Blume–Capel model on the strained honeycomb lattice, with J₁, J₂, J₃, J₄, J₄′ and D

The infinite strained honeycomb lattice has sites (0,0), (0,2), repeated with periods (1,3) and (−1,3), with metric R² = 4x² + y². Each site has a spin S = 0 or ±1, and H = Σ J SᵢSⱼ + Σ D Sᵢ², counting each pair once, with couplings labelled by symmetry class.

class | R² | example | pairs per site
1 | 4 | (0,0) to (0,2) | 1/2
2 | 5 | (1,−1) to (0,0) | 1
3 | 13 | (0,0) to (1,3) | 2
4 | 16 | (0,0) to (2,0) | 1
4′ | 16 | (0,−4) to (0,0) | 1/2

Bound the ground-state energy per site, E₀, for (J₁, J₂, J₃, J₄, J₄′, D) = (3, 3, −1, 3, 3, 1), (−8, 1, −1, 1, −1, 4), (10, 3, 6, 3, −3, 9) and (3, 2, 1, −1, 1, 3).

With spatial averages Q = ⟨S²⟩ and C = ⟨SᵢSⱼ⟩, the energy per site is E = (1/2)J₁C₁ + J₂C₂ + 2J₃C₃ + J₄C₄ + (1/2)J₄′C₄′ + DQ. An inequality that holds in every state of a small cluster can be averaged over all the cluster's symmetry images. That makes it a linear constraint on these moments in any configuration, periodic or not. Below, a, b, c, … are the values on a cluster's sites, in order, and brackets give the classes of their pairs. Each step adds a constraint that the last optimum violates, and minimizes E again. The steps were picked from a wider search, with the final certificate known.

For (3, 3, −1, 3, 3, 1), E = Q + (3/2)C₁ + 3C₂ − 2C₃ + 3C₄ + (3/2)C₄′. Term by term, E ≥ −11 at the moments (Q, C₁, C₂, C₃, C₄, C₄′) = (0, −1, −1, 1, −1, −1).
On the pair a (0,0), b (1,3) [in class 3], the integer N = b−a has ⟨N⟩ = 0 and ⟨N²⟩ = 2Q − 2C₃, so N(N−1) ≥ 0 gives L₁ = Q − C₃ ≥ 0. It was −1 at the last optimum; now linear programming gives E ≥ −10 at (1, −1, −1, 1, −1, −1).
On the triangle a (0,0), b (2,0), c (1,3) [ac, bc in class 3; ab in 4], (2c−a−b)(2c−a−b−1) ≥ 0 gives L₂ = 3Q − 4C₃ + C₄ ≥ 0. It was −2; now E ≥ −9 at (1, −1, −1, 1/2, −1, −1).
On the sites of L₂, a² + b² + 2ab − ac − bc ≥ 0 in all 3³ states, so L₃ = Q − C₃ + C₄ ≥ 0. It was −1/2; now E ≥ −8 at (1, −1, −1, 0, −1, −1).
On (1,−1), (0,0), (1,3) [ab in 2; bc in 3; ac in 4′], ab + ac + bc ≥ −1 in all 3³ states, so L₄ = 1 + C₂ + C₃ + C₄′ ≥ 0. It was −1; now E ≥ −41/6 at (1, −1, −1, 2/3, −1/3, −2/3).
On (1,−1), (0,0), (0,2) [bc in 1; ab in 2; ac in 3], ab + ac + bc ≥ −1 in all 3³ states, so L₅ = 1 + C₁ + C₂ + C₃ ≥ 0. It was −1/3; now E ≥ −19/3 at (1, −1, −2/3, 2/3, −1/3, −1).
On the sites of L₂, ab − ac − bc ≥ −1 in all 3³ states, so L₆ = 1 − 2C₃ + C₄ ≥ 0. It was −2/3; now E ≥ −5 at (3/5, −1, −2/5, 2/5, −1/5, −1).
The certificate is E + 5 = L₃ + (3/2)L₄ + (3/2)L₅ + 2L₆, in which no term is negative. From above, a search of periodic cells suggests S = −1 where 3x + 2y ≡ 0, 1, 3, 10 mod 12; otherwise S = +1 (8-site cell). Per cell SᵢSⱼ sums to −4 over 4, 0 over 8, 0 over 16, −8 over 8 and −4 over 4 pairs, and the moments are (1, −1, 0, 0, −1, −1), so E₀ = −5.
Relative to the ordering energy (a uniformly random configuration’s energy minus this one’s), 2/3 + 5 = 17/3, the gap went 106%, 88%, 71%, 53%, 32%, 24%, 0, and dropping one constraint reopens it to 12% (L₃), 26% (L₄), 26% (L₅) or 24% (L₆). The simpler choice of S = −1 where y ≡ 2 mod 3; otherwise S = +1 (2-site cell) has moments (1, −1, −1, 1, 1, −1), so the certificate's nonzero term is L₃ = 1, and it lies 1 above the lower bound.

For (−8, 1, −1, 1, −1, 4), E = 4Q − 4C₁ + C₂ − 2C₃ + C₄ − (1/2)C₄′. With L₁ to L₆, E ≥ −11/2 at (0, 1, −1, 0, 0, 1).
On (0,0), (0,2) [in class 1], (a−b)(a−b−1) ≥ 0 gives L₇ = Q − C₁ ≥ 0. It was −1; now E ≥ −5/2 at (3/5, 3/5, −1, 2/5, −1/5, 1).
On the sites of L₅, (a+2b−3c)(a+2b−3c−1) ≥ 0 gives L₈ = 7Q − 6C₁ + 2C₂ − 3C₃ ≥ 0. It was −13/5; now E ≥ −2 at (1, 1, −1/2, 0, −1, 1).
On (1,−1), (0,0), (2,0) [ab, ac in 2; bc in 4], ab + ac + bc ≥ −1 in all 3³ states, so L₉ = 1 + 2C₂ + C₄ ≥ 0. It was −1; now E ≥ −17/10 at (1, 1, −1/5, 1/5, −3/5, 1).
On the sites of L₄, ab − ac − bc ≥ −1 in all 3³ states, so L₁₀ = 1 + C₂ − C₃ − C₄′ ≥ 0. It was −2/5; now E ≥ −3/2 at (5/6, 5/6, −1/6, 1/6, −2/3, 2/3).
The certificate is E + 3/2 = (3/4)L₆ + 4L₇ + (1/4)L₉ + (1/2)L₁₀. Take S = −1 where x ≡ 0, 1 mod 4; otherwise S = +1 (8-site cell). Per cell SᵢSⱼ sums to 4 over 4, 0 over 8, 0 over 16, −8 over 8 and 4 over 4 pairs, and the moments are (1, 1, 0, 0, −1, 1), so E₀ = −3/2.
Relative to the ordering energy, 8/3 + 3/2 = 25/6, the gap went 96%, 24%, 12%, 4.8%, 0, and dropping one constraint reopens it to 4.5% (L₆), 12% (L₇), 6.0% (L₉) or 4.8% (L₁₀). The simpler choice of S = −1 where 3x − y ≡ 0, 10 mod 12; otherwise S = +1 (4-site cell) has moments (1, 1, 0, 0, −1, −1), so the certificate's nonzero term is L₁₀ = 2, and it lies (1/2)·2 = 1 above the lower bound.

For (10, 3, 6, 3, −3, 9), E = 9Q + 5C₁ + 3C₂ + 12C₃ + 3C₄ − (3/2)C₄′. With L₁ to L₁₀, E ≥ −37/2 at (0, −1, 1, −1, −1, 1).
On (0,−4), (0,0) [in class 4′], (b−a)(b−a−1) ≥ 0 gives L₁₁ = Q − C₄′ ≥ 0. It was −1; now E ≥ −17 at (0, −1, 1, −1, −1, 0).
On the sites of L₇, a² + b² + 2ab ≥ 0 in all 3² states, so L₁₂ = Q + C₁ ≥ 0. It was −1; now E ≥ −15 at (0, 0, 0, −1, −1, 0).
On the sites of L₅, a² + c² + ab + 2ac + bc ≥ 0 in all 3³ states, so L₁₃ = 2Q + C₁ + C₂ + 2C₃ ≥ 0. It was −2; now E ≥ −19/2 at (1, −1, 1, −1, −1, 1).
On a (1,−1), b (0,0), c (2,0), d (1,3), add these lines, whose means follow the arrows:
  2d² + a² + b² + c² → 5Q
  −2(ab + ac) → −4C₂
  3(bd + cd) → 6C₃
  2bc → 2C₄
  −3ad → −3C₄′
Over 3⁴ states the least sum is 0, so L₁₄ = 5Q − 4C₂ + 6C₃ + 2C₄ − 3C₄′ ≥ 0. It was −10; now E ≥ −54/13 at (10/13, −6/13, 0, −7/13, −1, −6/13).
On a (−1,−1), b (1,−1), c (0,0), d (0,2) [cd in 1; ac, bc in 2; ad, bd in 3; ab in 4], 2d² + ab + ac + 2ad + bc + 2bd + 2cd ≥ −1 in all 3⁴ states, so L₁₅ = 1 + 2Q + 2C₁ + 2C₂ + 4C₃ + C₄ ≥ 0. It was −20/13; now E ≥ −23/13 at (4/13, −4/13, −2/13, −1/13, −5/13, 4/13).
On a (−1,−1), b (1,−1), c (0,0), d (0,2), add:
  2d² + a² + b² + c² → 5Q
  3cd → 3C₁
  2(ac + bc) → 4C₂
  3(ad + bd) → 6C₃
  2ab → 2C₄
Over 3⁴ states the least sum is 0, so L₁₆ = 5Q + 3C₁ + 4C₂ + 6C₃ + 2C₄ ≥ 0. It was −16/13; now E ≥ −4/3 at (2/3, −2/3, 0, −1/3, 1/3, 2/3).
On the sites of L₁₆, add:
  8d² + 2c² + a² + b² → 12Q
  8cd → 8C₁
  3(ac + bc) → 6C₂
  6(ad + bd) → 12C₃
  2ab → 2C₄
Over 3⁴ states the least sum is 0, so L₁₇ = 6Q + 4C₁ + 3C₂ + 6C₃ + C₄ ≥ 0. It was −1/3; now E ≥ −65/54 at (19/27, −11/27, −1/9, −4/9, 11/27, 19/27).
On the sites of L₁₄, add:
  4d² + 2a² + b² + c² → 8Q
  −3(ab + ac) → −6C₂
  4(bd + cd) → 8C₃
  2bc → 2C₄
  −6ad → −6C₄′
Over 3⁴ states the least sum is 0, so L₁₈ = 4Q − 3C₂ + 4C₃ + C₄ − 3C₄′ ≥ 0. It was −1/3; now E ≥ −7/6 at (2/3, −1/3, 0, −1/2, 1/3, 1/3).
The certificate is E + 7/6 = (5/18)L₁₃ + (7/18)L₁₄ + (7/6)L₁₅ + (5/18)L₁₆ + (7/18)L₁₇ + (1/9)L₁₈. Take S = −1 where 3x − 5y ≡ 0, 6, 14, 20 mod 36; S = +1 for 2, 18, 24, 32; otherwise S = 0 (12-site cell). Per cell SᵢSⱼ sums to −2 over 6, 0 over 12, −12 over 24, 4 over 12 and 2 over 6 pairs, which matches the optimum, so E₀ = −7/6.
Relative to the ordering energy, 6 + 7/6 = 43/6, the gap went 242%, 221%, 193%, 116%, 42%, 8.4%, 2.3%, 0.52%, 0, and dropping one constraint reopens it to 1.7% (L₁₃), 9.3% (L₁₄), 8.1% (L₁₅), 4.7% (L₁₆), 2.0% (L₁₇) or 0.52% (L₁₈). For general couplings the multipliers are (6J₂ + 30J₃ + 5J₄′ + 4D − 13J₁ − 28J₄)/18 on L₁₃, (6J₃ + 4J₄ + 7J₄′ + 2D − 2J₁ − 6J₂)/18 on L₁₄, (J₁ + 6J₃ − 2J₄ − J₄′ − 4D)/6 on L₁₅, (6J₂ + 8J₄ + 4D − 4J₁ − 6J₃ − J₄′)/18 on L₁₆, (7J₁ − 6J₂ − 12J₃ + 4J₄ + J₄′ + 2D)/18 on L₁₇ and (J₁ + 3J₂ − 3J₃ − 2J₄ − 5J₄′ − D)/9 on L₁₈. Varying D alone, the proof holds for 31/4 ≤ D ≤ 10.

For (3, 2, 1, −1, 1, 3), E = 3Q + (3/2)C₁ + 2C₂ + 2C₃ − C₄ + (1/2)C₄′. With L₁ to L₁₈, E ≥ −2 at (1/3, −1/3, −1, 1/3, 1, −1/3).
On (0,0), (2,0) [in class 4], (a−b)(a−b−1) ≥ 0 gives L₁₉ = Q − C₄ ≥ 0. It was −2/3; now E ≥ −12/11 at (5/11, −5/11, −8/11, 2/11, 5/11, −5/11).
On the sites of L₅, a² + b² + 2ab + ac + bc ≥ 0 in all 3³ states, so L₂₀ = 2Q + C₁ + 2C₂ + C₃ ≥ 0. It was −9/11; now E ≥ −4/5 at (3/5, −3/5, −1/5, −1/5, 3/5, −3/5).
On the sites of L₅, b² + c² + ab + ac + 2bc ≥ 0 in all 3³ states, so L₂₁ = 2Q + 2C₁ + C₂ + C₃ ≥ 0. It was −2/5; now E ≥ −2/3 at (2/3, −1/3, −1/3, −1/3, 2/3, −1/3).
On a (1,−1), b (0,0), c (0,2), d (1,3), add:
  2(b² + c²) + a² + d² → 6Q
  4bc → 4C₁
  3(ab + cd) → 6C₂
  3(ac + bd) → 6C₃
  2ad → 2C₄′
Over 3⁴ states the least sum is 0, so L₂₂ = 3Q + 2C₁ + 3C₂ + 3C₃ + C₄′ ≥ 0. It was −1; now E ≥ −1/6 at (2/3, −1/3, −1/3, −1/3, 2/3, 2/3).
The certificate is E + 1/6 = (1/6)L₅ + (1/12)L₁₁ + L₁₉ + (1/12)L₂₁ + (7/12)L₂₂. Take S = −1 where y ≡ 0, 5 mod 9; S = +1 for 3, 8; otherwise S = 0 (6-site cell). Per cell SᵢSⱼ sums to −1 over 3, −2 over 6, −4 over 12, 4 over 6 and 2 over 3 pairs, which matches the optimum, so E₀ = −1/6.
Relative to the ordering energy, 2 + 1/6 = 13/6, the gap went 85%, 43%, 29%, 23%, 0, and dropping one constraint reopens it to 3.8% (L₅), 38% (L₁₉), 1.5% (L₂₁) or 23% (L₂₂). Dropping just L₁₁ costs nothing. For general couplings the multipliers are (J₁ + 2J₂ + 4J₃ − 4J₄ − 2J₄′ − 4D)/6 on L₅, (16J₃ + 2J₄ + 2D − 2J₁ − 4J₂ − 5J₄′)/12 on L₁₁, −J₄ on L₁₉, J₂ − 2J₃ on L₂₀, (4J₁ − 4J₂ − 8J₃ + 2J₄ + J₄′ + 2D)/12 on L₂₁ and (16J₃ + 2J₄ + J₄′ + 2D − 2J₁ − 4J₂)/12 on L₂₂. Varying J₄ alone, the proof holds for −3/2 ≤ J₄ ≤ −3/4. Below −3/2 the structure is beaten by S = −1 where y ≡ 2 mod 3; otherwise S = +1 (2-site cell), with moments (1, −1, −1, 1, 1, −1). Above −3/4 it is beaten by S = 0 everywhere, with moments (0, 0, 0, 0, 0, 0).

The searches whose results were kept took 0.3 s.